The second gap of the optical superlattice 5 cos 6x + 8 cos 8x

An atom on the infinite line has H = −d²/dx² + V with V = 5 cos 6x + 8 cos 8x, of period π, in recoil units. Bound the gap between bands 2 and 3.

Bounds are rounded outwards (lower ones down, upper ones up). Percentages, and bounds on the gap for this V, come from the printed numbers.

V is even, so by Floquet theory gap n lies between the levels aₙ and bₙ that grow out of cos nx and sin nx. Here they are a₂ and b₂, of period π. Subdividing the period proves V ≥ v = −11.9, against −13 from the amplitudes alone.

a₂ is the second level among 1, cos 2x, cos 4x, …, where
V × 1 = 5 cos 6x + 8 cos 8x
V cos 2x = 2.5 cos 4x + 4 cos 6x + 2.5 cos 8x + 4 cos 10x
V cos 4x = 2.5 cos 2x + 4 cos 4x + 2.5 cos 10x + 4 cos 12x
V cos 6x = 2.5 + 4 cos 2x + 2.5 cos 12x + 4 cos 14x
V cos 8x = 4 + 2.5 cos 2x + 2.5 cos 14x + 4 cos 16x
Twice the mean of f(H − E)g, for f and g up to cos 8x, is the matrix

  [−2E, 0, 0, 5, 8]
  [0, 4 − E, 2.5, 4, 2.5]
  [0, 2.5, 20 − E, 0, 0]
  [5, 4, 0, 36 − E, 0]
  [8, 2.5, 0, 0, 64 − E]

At E = 3.15 its pivots in Gaussian elimination (exact in sign) are −6.30, 0.850, 9.50, 3.42 and −3.70. As two are negative, min–max gives a₂ < 3.15. On the omitted waves H − E ≥ q² + v − E, where q ≥ 10 is the wave number. So the Schur complement is at least the matrix minus Σ uuᵀ/(q² + v − E), with u each wave's column of couplings. For the lower bound take E = 2.99:

omitted | u | denominator
cos 10x | (0, 4, 2.5, 0, 0) | 100 − 11.9 − 2.99 = 85.11
cos 12x | (0, 0, 4, 2.5, 0) | 144 − 11.9 − 2.99 = 129.11
cos 14x | (0, 0, 0, 4, 2.5) | 196 − 11.9 − 2.99 = 181.11
cos 16x | (0, 0, 0, 0, 4) | 256 − 11.9 − 2.99 = 241.11

The entries that change are
(2, 2): 1.01 − 16/85.11 ≈ 0.82201
(2, 3): 2.5 − 10/85.11 ≈ 2.38250
(3, 3): 17.01 − 6.25/85.11 − 16/129.11 ≈ 16.81264
(3, 4): 0 − 10/129.11 ≈ −0.07745
(4, 4): 33.01 − 6.25/129.11 − 16/181.11 ≈ 32.87325
(4, 5): 0 − 10/181.11 ≈ −0.05522
(5, 5): 61.01 − 6.25/181.11 − 16/241.11 ≈ 60.90913

The pivots become −5.98, 0.822, 9.91, 3.84 and 7.18. As only one is negative, a₂ ≥ 2.99.

b₂ is the lowest level among sin 2x, sin 4x, sin 6x, …, where
V sin 2x = −2.5 sin 4x − 4 sin 6x + 2.5 sin 8x + 4 sin 10x
V sin 4x = −2.5 sin 2x − 4 sin 4x + 2.5 sin 10x + 4 sin 12x
V sin 6x = −4 sin 2x + 2.5 sin 12x + 4 sin 14x
V sin 8x = 2.5 sin 2x + 2.5 sin 14x + 4 sin 16x
V sin 10x = 4 sin 2x + 2.5 sin 4x + 2.5 sin 16x + 4 sin 18x
Up to sin 10x the matrix is

  [4 − E, −2.5, −4, 2.5, 4]
  [−2.5, 12 − E, 0, 0, 2.5]
  [−4, 0, 36 − E, 0, 0]
  [2.5, 0, 0, 64 − E, 0]
  [4, 2.5, 0, 0, 100 − E]

At E = 2.54 its pivots are 1.46, 5.18, 13.4, 42.0 and −2.18. As one is negative, b₂ < 2.54. For the lower bound take E = 2.52:

omitted | u | denominator
sin 12x | (0, 4, 2.5, 0, 0) | 144 − 11.9 − 2.52 = 129.58
sin 14x | (0, 0, 4, 2.5, 0) | 196 − 11.9 − 2.52 = 181.58
sin 16x | (0, 0, 0, 4, 2.5) | 256 − 11.9 − 2.52 = 241.58
sin 18x | (0, 0, 0, 0, 4) | 324 − 11.9 − 2.52 = 309.58

The entries that change are
(2, 2): 9.48 − 16/129.58 ≈ 9.35652
(2, 3): 0 − 10/129.58 ≈ −0.07717
(3, 3): 33.48 − 6.25/129.58 − 16/181.58 ≈ 33.34365
(3, 4): 0 − 10/181.58 ≈ −0.05507
(4, 4): 61.48 − 6.25/181.58 − 16/241.58 ≈ 61.37935
(4, 5): 0 − 10/241.58 ≈ −0.04139
(5, 5): 97.48 − 6.25/241.58 − 16/309.58 ≈ 97.40245

The pivots become 1.48, 5.13, 13.4, 42.4 and 0.108. As none is negative, b₂ ≥ 2.52.

So 0.45 ≤ a₂ − b₂ ≤ 0.63. With other numbers of waves in each sector:

waves | b₂ | a₂ | uncertainty/gap | time
2 | [2.2, 3.3] | [1.1, 4.1] | 834% | 3 ms
3 | [2.46, 2.84] | [2.82, 3.62] | 240% | 2 ms
4 | [2.49, 2.75] | [2.98, 3.20] | 98% | 2 ms
5 | [2.520, 2.536] | [2.99, 3.15] | 36% | 1 ms
6 | [2.5213, 2.5226] | [3.0126, 3.0191] | 1.6% | 2 ms
7 | [2.52143, 2.52189] | [3.0130, 3.0145] | 0.40% | 2 ms
8 | [2.52145, 2.52160] | [3.01316, 3.01337] | 0.073% | 2 ms
9 | [2.5214586, 2.5214637] | [3.013168, 3.013228] | 0.013% | 2 ms
10 | [2.52145883, 2.52145897] | [3.0131708, 3.0131734] | 0.00056% | 2 ms

The gap therefore lies in [0.49171183, 0.49171457].

No sum of the steps 6 and 8 takes wave number −2 to 2, so this gap opens only through scattering that includes a backward step.

Changing one amplitude:

amplitude of cos 8x | a₂ − b₂
−8 | [−0.274, −0.273]
0 | 0, as the period shortens
4 | [0.220, 0.221]
8 | [0.491, 0.492]
16 | [1.15, 1.16]
24 | [1.88, 1.89]